A particle in a floor plan of twelve rectangles

· · A B ·
· C D E ·
F G H I J
· K L · ·

The columns are 4, 1, 2, 4 and 3 wide, and the rows, from the top, 1, 2, 2 and 2 high. Bound the lowest eigenvalue λ of the continuum −∇² in the lettered region, with ψ = 0 on its walls. Where is the coarse lower bound's slack?

Bounds are rounded outwards (lower ones down, upper ones up). Gaps come from the printed bounds.

Enlarging the region lowers λ, so the enclosing 14×7 box gives λ ≥ π²(1/196 + 1/49) ≥ 0.2517. Rounding it into a disc of the same area 54 also lowers it (Faber–Krahn), so λ ≥ 2.4048²π/54 ≥ 0.3364. Along a wall-to-wall chord of length ℓ, the kinetic energy is at least π²/ℓ² per unit probability. Summed over the axis-parallel chords through a point, 1/ℓ² is 1/196 + 1/49 = 5/196 in H; 1/196 + 1/36 = 29/882 in G; 1/49 + 1/49 = 2/49 in D; 1/196 + 1/25 = 221/4900 in I; 1/49 + 1/36 = 85/1764 in A and C; 1/49 + 1/25 = 74/1225 in E; and no less in B, F, J, K and L. So λ ≥ 5π²/196 ≥ 0.2517.

The inscribed 6×5 rectangle ABDEHI gives λ ≤ 61π²/900 ≤ 0.6690. A better trial state mixes the normalized ground states of three rectangles, each extended by zero: u₁ on ABDEHI (6×5, level 0.6690), u₂ on CDGHKL (3×6, level 1.371) and u₃ on ADHL (2×7, level 2.669). Where they overlap, (∫uᵢuⱼ, ∫∇uᵢ·∇uⱼ) is (0.185, −0.0801) for u₁u₂; (0.308, 0.146) for u₁u₃; (0.782, 1.01) for u₂u₃. These are rounded to the safe side, and ψ = 10u₁ + 3u₂ − u₃ has ∫ψ² ≥ 110.248 and ∫|∇ψ|² ≤ 68.122, so λ ≤ 0.6179.

Hersch's method gives each shared edge its own number p, and adds p∫ψ² over that edge to the energy on one side and −p∫ψ² on the other, which changes nothing in total. Each rectangle then separates into intervals with these Robin coefficients at their ends (∞ at walls), and λ is at least the lowest rectangle's level. The table gives each interval's two coefficients and its ground state, with rounded constants and coordinates measured within the rectangle, and adds up the exact levels, each rounded down.

rectangle | x ends: ground state | y ends: ground state | level ≥
A | (∞, −0.04): sin(0.759x) | (−1.01, ∞): sinh(0.173(1−y)) | 0.576 − 0.031 = 0.545
B | (0.04, ∞): sin(0.417(4−x)) | (−0.87, ∞): sin(0.616(1−y)) | 0.173 + 0.380 = 0.553
C | (∞, −0.9): sin(0.542x) | (−0.33, ∞): sin(0.488(2−y)) | 0.294 + 0.238 = 0.532
D | (0.9, −0.06): sin(0.479x + 0.49) | (0.02, 1.01): sin(0.553(2−y) + 0.50) | 0.229 + 0.305 = 0.534
E | (0.06, ∞): sin(0.428(4−x)) | (0.12, 0.87): cos(0.589y − 0.20) | 0.182 + 0.346 = 0.528
F | (∞, −1.39): sinh(1.39x) | (∞, ∞): sin(πy/2) | −1.932 + 2.467 = 0.535
G | (1.39, −0.53): sin(0.309x + 0.22) | (0.76, 0.33): cos(0.660y − 0.86) | 0.095 + 0.435 = 0.530
H | (0.53, 0.15): cos(0.530x − 0.79) | (0.84, −0.02): sin(0.498y + 0.53) | 0.281 + 0.247 = 0.528
I | (−0.15, 1.39): sin(0.193(4−x) + 0.14) | (∞, −0.12): sin(0.701y) | 0.037 + 0.490 = 0.527
J | (−1.39, ∞): sinh(1.39(3−x)) | (∞, ∞): sin(πy/2) | −1.931 + 2.467 = 0.536
K | (∞, −0.65): sin(0.990x) | (∞, −0.76): sinh(0.658y) | 0.979 − 0.433 = 0.546
L | (0.65, ∞): sin(1.06(2−x)) | (∞, −0.84): sinh(0.765y) | 1.124 − 0.585 = 0.539

Hence λ ≥ 0.527, set by I. Subdividing tightens this. Each row below uses the optimal p on its grid for the lower bound, and Rayleigh–Ritz with piecewise biquadratic functions for the upper one. Graded parts grow as 1:3:5:… from both ends.

parts per side | numbers p | functions | lower | upper | gap/upper | time
1 | 15 | 31 | 0.531 | 0.570 | 6.8% | 7 ms
2 equal | 78 | 157 | 0.542 | 0.564 | 3.9% | 20 ms
4 equal | 348 | 697 | 0.5518 | 0.5617 | 1.8% | 40 ms
8 equal | 1464 | 2929 | 0.5565 | 0.5610 | 0.80% | 0.1 s
8 graded | 1464 | 2929 | 0.5583 | 0.5606 | 0.41% | 0.1 s
16 graded | 6000 | 12001 | 0.55982 | 0.56044 | 0.11% | 0.8 s

The certificate's 0.527 closes 85% of the gap between Faber–Krahn's 0.3364 and the upper bound 0.56044.

With undivided rectangles, the best p makes all 12 levels equal, and their Lagrange multipliers act as probabilities. On the best trial state the 12 inequalities have a total slack of 0.56044 − 0.531 ≈ 0.029. The shares, uncertified, are:

rectangle | multiplier | trial probability | slack
E | 32.7% | 35.4% | 1.5%
D | 19.4% | 19.8% | 14.6%
I | 18.4% | 19.4% | 14.3%
H | 19.3% | 17.0% | 41.7%
B | 2.3% | 2.5% | 0.2%
G | 3.1% | 2.2% | 13.0%
L | 1.8% | 1.1% | 5.1%
A | 1.0% | 1.1% | 2.0%
C | 1.1% | 1.0% | 4.6%
K | 0.4% | 0.2% | 0.5%
F | 0.4% | 0.2% | 1.6%
J | 0.1% | 0.1% | 0.9%